Weighted cluster bounds for the Kondo lattice model on the diamond lattice at n = 5/6

Spin-½ electrons move on an infinite three-dimensional lattice with sites A and B in each cell. Each site i also has a localized spin ½, labelled i′. Each cell's bonds, with the far end's cell offset in brackets, are A–B, B–A(1,0,0), B–A(0,1,0), B–A(0,0,1). Each site has four bonds.

  H = −Σ_bonds t T_ij + Σ_sites J_K S_i·S_i′,

with T_ij = Σ_σ (c†_iσ c_jσ + h.c.), n_i = n_i↑ + n_i↓ and S_i the spin at i. Here t = 1 and J_K = −2. There are n = 5/6 electrons per site, or 5/3 per cell, and e is the ground-state energy per site. How well do clusters of 2 to 6 sites, and stars, bound e from below?

Bounds are rounded outwards (lower ones down, upper ones up), and levels are rounded down unless marked “about”. Unless stated otherwise, gaps and percentages come from the printed numbers.

Single bonds. Sharing each site's terms equally among its bonds writes H as a sum of two-site operators h.
  4 per cell: h = −T_12 − 0.5(S_1·S_1′ + S_2·S_2′). With N = 0 to 4 electrons the lowest levels are 0, −1.125, −2.0373, −1.125 and 0.
A bond holds N = 5/3 on average, and the cheapest mixture has N = 1 and 2, with weights 1/3 and 2/3, so e ≥ 2 × [1/3 × (−1.125) + 2/3 × (−2.0373)] = −3.4664.

Stars. Give each site its own terms, with μ = −0.5, and half of each of its bonds. Its neighbours then enter through a single orbital 2, with hopping ½√(Σt²).
  Σt² = 4 × 1², so h = −T_12 − 2 S_1·S_1′ + 0.5 n_1, with lowest levels 0, −1, −1.6765, 0.5 − 0.5√5 ≥ −0.6181 and 1 for N = 0 to 4.
So e ≥ [2 × (−1.6765) − 0.5 × 5/3]/2 ≥ −2.0932.

Upper bounds come from trial states. Uncorrelated sites, filled at random so as to minimize just the on-site terms, have energy −5/12. A Fermi sea among frozen local spins (hardly any net spin) gives e ≤ −1.7615. Separate rods holding 5/8 of the bonds, in matrix-product states of bond dimension 50, give e ≤ −1.4608. A gap is the distance from a lower bound to −1.7615, relative to the energy −5/12 + 1.7615 ≈ 1.3448 gained over the uncorrelated sites.

Anderson's clusters. Averaging a ground state over the lattice's symmetries keeps its energy and gives equivalent terms equal means. All sites are equivalent. So if a cluster operator h has the same total coefficient, for each type of term, as one cell of H − μ Σ n_i, then 2e − (5/3)μ = ⟨h⟩, which is at least the lowest level λ of h over all sectors of particle number and Sᶻ. Each bound has its own best μ, and a cluster's means refer to a mixture of the lowest states of h with the right density. The table gives the lower bound on e when each total is shared equally, and when the shares are optimized. Sites are named by position, so B100 is site B of cell (1,0,0).
row | sites | shape | bonds | largest sector | equal weights | optimized | gap | seconds
(a) | A000 B000 A001 | path | 2 | 56 | −2.9580 | −2.8823 | 83% | 0.1
(b) | A000 B000 A001 A010 | star | 3 | 346 | −2.5073 | −2.3850 | 46% | 0.3
(c) | A000 B000 A001 A010 A100 | star | 4 | 2252 | −2.2395 | −2.0909 | 24% | 2
(d) | B000 A001 B001 A010 B010 A011 | 6-ring | 6 | 15184 | −2.4696 | −2.4696 | 53% | 25
With equal weights (d) loses to some smaller cluster. Optimized, (c) with 5 sites beats every equal-weight row.

Number the sites as listed, from 1. Row (a) has bonds 12 23. Its optimized weights, at μ = −0.52, round to
  h = −4(T_12 + T_23)/2 − 4 S_2·S_2′ + 1.04 n_2.
With 0, 1, 2, … electrons the lowest levels are about 0.00, −2.81, −4.898, −4.898, −4.898, −1.95, 2.08. The proved minimum gives e ≥ [−4.8978 − 0.52 × 5/3]/2 ≥ −2.8823.

Row (b) has bonds 12 23 24. Its optimized weights, at μ = −0.44, round to
  h = −4(T_12 + T_23 + T_24)/3 − 4 S_2·S_2′ + 0.88 n_2.
The levels are about 0.00, −2.37, −4.036, −4.036, −4.036, −4.036, −4.036, −1.67, 1.76. The proved minimum gives e ≥ [−4.0365 − 0.44 × 5/3]/2 ≥ −2.3850.

Row (c) has bonds 12 23 24 25. In its certificate, at μ = −0.4, h is the sum over rows of the coefficient times the average of the operators.
operators | equal share | mean at equal shares (uncertified) | optimized coefficient, rounded
S_i·S_i′, total −4:
  S_1·S_1′, S_3·S_3′, S_4·S_4′, S_5·S_5′ | 4/5 | 0.15 | 0
  S_2·S_2′ | 1/5 | 0.04 | −4
n_i, total 0.8:
  n_1, n_3, n_4, n_5 | 4/5 | 0.79 | 0
  n_2 | 1/5 | 0.99 | 0.8
The terms that leave no choice add −4(T_12 + T_23 + T_24 + T_25)/4.
The levels are about 0.00, −2.10, −3.515, −3.515, −3.515, −3.515, −3.515, −3.515, −3.515, −1.49, 1.60. The proved minimum gives e ≥ [−3.5151 − 0.4 × 5/3]/2 ≥ −2.0909. Equal weights let ⟨n_2⟩ exceed ⟨n_1⟩ by 0.20, and the optimum brings both to about 0.83.

Reweighting (c) gains 0.1486, or 31% of its gap at equal weights. By the unrounded bounds of separate runs, reweighting only S_i·S_i′ gives 78% of that gain and only n_i gives 17%.

The gap 0.3294 of (c) splits among the terms of H by the difference of their uncertified means:
term | coefficient per site | mean in the bound | in the best trial state | part of the gap
T_ij | −2 | 0.9468 | 0.8243 | 0.245
S_i·S_i′ | −2 | 0.0986 | 0.0565 | 0.084

Result: −2.0909 ≤ e ≤ −1.7615, a gap of 24%. The lower bound comes from row (c), as worked above.